Replacing the long-range repulsion in a 12-dot piece of the triangular lattice by a short-range lower bound

The dots, with one orbital each, lie on a triangular grid:

   1
 2   3   4
       5   6   7   8
             9  10  11
                  12

The 19 nearest-neighbour bonds are 1–2–…–8, 9–10–11–12, 1–3, 3–5, 4–6, 6–9, 7–9, 7–10, 8–10, 8–11 and 10–12. The Hamiltonian is H = −t Σ hᵢⱼ + U Σ nᵢ↑nᵢ↓ + Σ Vᵢⱼnᵢnⱼ, where hᵢⱼ = Σσ (c†ᵢσ cⱼσ + h.c.) hops along a bond. Here t = 1 and U = 8, so energies are in units of t. The last sum has each pair of dots once. At r spacings apart, Vᵢⱼ is 4/r rounded to 0.01.

E₀ is the lowest energy of this finite extended Hubbard model with four electrons. How much of the repulsion can a short-range model keep, while staying below it as an operator?

Bounds are rounded outwards (lower ones down, upper ones up), and the uniform repulsion W is rounded down. Errors come from the printed numbers.

Up to one-body terms the repulsion is ½Σᵢⱼ Vᵢⱼnᵢnⱼ, with Vᵢᵢ = U. Some of its rows are:
dot 1: 8.00, 4.00, 4.00, 2.31, 2.00, 1.51, 1.15, 0.92, 1.11, 0.92, 0.77, 0.76
dot 2: 4.00, 8.00, 4.00, 2.00, 2.31, 1.51, 1.11, 0.87, 1.15, 0.92, 0.76, 0.77
dot 3: 4.00, 4.00, 8.00, 4.00, 4.00, 2.31, 1.51, 1.11, 1.51, 1.15, 0.92, 0.92
dot 4: 2.31, 2.00, 4.00, 8.00, 4.00, 4.00, 2.31, 1.51, 2.00, 1.51, 1.15, 1.11
dot 5: 2.00, 2.31, 4.00, 4.00, 8.00, 4.00, 2.00, 1.33, 2.31, 1.51, 1.11, 1.15
dot 6: 1.51, 1.51, 2.31, 4.00, 4.00, 8.00, 4.00, 2.00, 4.00, 2.31, 1.51, 1.51

Put xᵢ = nᵢ − ρᵢ, with ρ = (0.44, 0.43, 0.35, 0.31, 0.32, 0.19, 0.27, 0.32, 0.19, 0.4, 0.42, 0.36) rounded from the density of H's numerical ground state, so that Σxᵢ = 0; all eigenvalues below are on such neutral vectors. If V − W is positive semidefinite on them, dropping ½x·(V − W)x can only lower the energy. This is Onsager's argument, and it leaves the repulsion W and a one-body potential. The simpler model's ground state, tried in the full H, also gives an upper bound. A uniform on-site W can be as large as V's least eigenvalue, 2.456, whose charge pattern is (0.07, 0.07, −0.38, 0.27, 0.29, −0.60, 0.37, −0.15, 0.22, −0.32, 0.15, 0.01). With W = 2.45, the dropped term's mean in H's numerical ground state is spread over V's eigenvectors as follows.

eigenvalue v | ⟨x²⟩ along it | ½(v − 2.45)⟨x²⟩
2.456 | 0.2772 | 0.001
2.884 | 0.3231 | 0.070
3.017 | 0.3372 | 0.096
3.552 | 0.3276 | 0.181
3.789 | 0.3531 | 0.236
4.018 | 0.2823 | 0.221
4.329 | 0.3404 | 0.320
6.045 | 0.2329 | 0.419
6.832 | 0.1734 | 0.380
10.116 | 0.1194 | 0.458
16.321 | 0.0290 | 0.201

A small semidefinite program then chooses, for each of three ranges, a W that is positive semidefinite on neutral vectors and makes that mean nearly least, and V − W ⪰ 0 is checked exactly after rounding. The longest-ranged W is not shown. The table has each entry where some W isn't 0.

dot or pair | V | W on-site | W up to one bond
1 | 8.00 | 3.65 | 6.85
2 | 8.00 | 3.89 | 6.82
3 | 8.00 | 2.48 | 5.71
4 | 8.00 | 3.43 | 3.59
5 | 8.00 | 3.34 | 3.61
6 | 8.00 | 1.15 | 4.42
7 | 8.00 | 2.97 | 4.89
8 | 8.00 | 2.04 | 5.26
9 | 8.00 | 3.08 | 4.98
10 | 8.00 | 2.78 | 4.70
11 | 8.00 | 3.13 | 5.71
12 | 8.00 | 3.60 | 5.67
1–2 | 4.00 | 0 | 3.09
1–3 | 4.00 | 0 | 2.44
2–3 | 4.00 | 0 | 2.43
3–4 | 4.00 | 0 | 0.99
3–5 | 4.00 | 0 | 0.98
4–5 | 4.00 | 0 | 0.17
4–6 | 4.00 | 0 | 0.61
5–6 | 4.00 | 0 | 0.65
6–7 | 4.00 | 0 | 1.34
6–9 | 4.00 | 0 | 1.44
7–8 | 4.00 | 0 | 1.30
7–9 | 4.00 | 0 | 1.69
7–10 | 4.00 | 0 | 1.14
8–10 | 4.00 | 0 | 1.06
8–11 | 4.00 | 0 | 1.55
9–10 | 4.00 | 0 | 1.23
10–11 | 4.00 | 0 | 1.39
10–12 | 4.00 | 0 | 1.41
11–12 | 4.00 | 0 | 1.90

Each interacting model's energy is certified by Cholesky factorization in every spin sector, in about 2.6 s. The best determinant found, which breaks spin symmetry with |n↑ − n↓| up to 0.41, gives 0.768, which is 0.577 above the last row's upper bound. Errors are measured from that bound, as shares of this correlation energy.

W | largest eigenvalue of V − W | dropped term's mean in H's state | Σ⟨nᵢ↑nᵢ↓⟩ in the simpler model | E₀ ≥ | E₀ ≤ | lower bound's error
none (Hartree) | 16.32 | 6.007 | 0.34 | −6.620 | 1.855 | 1180%
uniform on-site | 13.87 | 2.583 | 0.18 | −2.713 | 0.703 | 503%
on-site | 13.25 | 1.801 | 0.17 | −1.963 | 0.810 | 373%
up to one bond | 7.17 | 0.508 | 0.11 | −0.351 | 0.236 | 94%
up to two bonds | 0.80 | 0.142 | 0.11 | 0.047 | 0.193 | 25%
all of V | 0.00 | 0.000 | 0.10 | 0.190 | 0.191 | –

Cutting V off in the fluctuations x, while keeping the one-body potential, isn't safe. Taking U alone or U and the bonds' Vᵢⱼ as W leaves least eigenvalues of −5.54 and −5.93 in V − W, and gives energies of about 5.075 and 0.439, both above E₀.